Quantum Max Cut on a 3-regular graph with 8 vertices and 12 edges, with weights

On 8 qubits, hᵢⱼ = (1 − SWAPᵢⱼ)/2 projects on a singlet. Bound the top eigenvalue λ of Σ w hᵢⱼ over the 12 edges:
w = 3 on 1–2, 1–3, 2–4, 3–4, 5–6, 5–7, 6–8, 7–8
w = 2 on 2–3, 6–7
w = 1 on 1–8, 4–5

Bounds are rounded outwards (lower ones down, upper ones up). Percentages come from the printed bounds, and the share of λ that the matching achieves is rounded down.

Any state's score bounds λ from below. A maximum cut, {1,4,6,7} | {2,3,5,8}, misses 2–3, 6–7, and scores 26/2 as a product state. Singlets on the matching 1–3, 2–4, 5–7, 6–8 leave 1/4 on the other edges, and score 12 + 18/4 = 16.5.

From above, a star of d edges has Σh ≤ (d+1)/2, so the positive parts of 2⟨h⟩ − 1 form a fractional matching. Its dual, yᵢ + yⱼ ≥ w with y = 3 on {6,7}, 2 on {1,4} and 1 on {2,3} (0 elsewhere), gives λ ≤ (30 + 12)/2 = 21.

Squares of Hermitian operators are nonnegative, and expand by h² = h and {hᵢⱼ, hᵢₖ} = (hᵢⱼ + hᵢₖ − hⱼₖ)/2. Images are under the 16 symmetries generated by (6 7), (2 3), (1 4)(5 8) and (1 5)(2 6)(3 7)(4 8).
  (8 − 5(h₁₂ + h₁₃) − h₁₈)² = 64 − 40(h₁₂ + h₁₃) − 10h₁₈ − 12.5h₂₃ − 2.5(h₂₈ + h₃₈), weight 3, 4 images
  (3 − 2(h₁₂ + h₁₃ + h₂₃))² = 9 − 6(h₁₂ + h₁₃ + h₂₃), weight 10, 4 images
The weighted sum is ≥ 0, with constant 4×3×64 + 4×10×9 = 1128. Dropping non-edges, each coefficient of −h should reach 60w:
  8 edges like 1–2: 3×40 + 10×6 = 180
  1–8, 4–5: 2×3×10 = 60
  2–3, 6–7: 2×3×12.5 + 2×10×6 = 195
So λ ≤ 1128/60 = 18.8.

Diagonalization certifies 18.56697 ≤ λ ≤ 18.56698. Measured from the lower end, the stars are 13% off and these squares 1.3%. At level k of a hierarchy, a semidefinite program finds the best sum of squares of degree-k polynomials in Paulis or swaps:
  Pauli level 1 (7 moments): λ ≤ 24.0001, 29% off
  swap level 1 (38 moments): λ ≤ 18.5751, 0.044% off
  Pauli level 2 (38 moments): λ ≤ 18.5681, 0.0061% off
  swap level 1 plus products of two edges (73 moments, 0.1 s): λ ≤ 18.56698, <0.001% off

Total spin 4 scores 0. For each lower total spin S, the top eigenvalue, and its bound from swap level 1 with ⟨hS²⟩ = S(S+1)⟨h⟩ imposed:
  S = 3, irrep [7,1], dimension 8 − 1 = 7: x/2 ≈ 6.541, where x² − 14x + 12 = 0; bound 6.975
  S = 2, irrep [6,2], dimension 28 − 8 = 20: x/2 ≈ 12.478, where x⁴ − 60x³ + 1202x² − 8616x + 11088 = 0; bound 13.010
  S = 1, irrep [5,3], dimension 56 − 28 = 28: 15.920; bound 16.725
  S = 0, irrep [4,4], dimension 70 − 56 = 14: x/2 ≈ 18.567, where x⁴ − 78x³ + 1940x² − 16464x + 28800 = 0; bound 18.576
Only S = 0 has a bound reaching λ.

By the printed squares alone, the matching achieves 16.5/18.8 ≥ 87.7% of λ.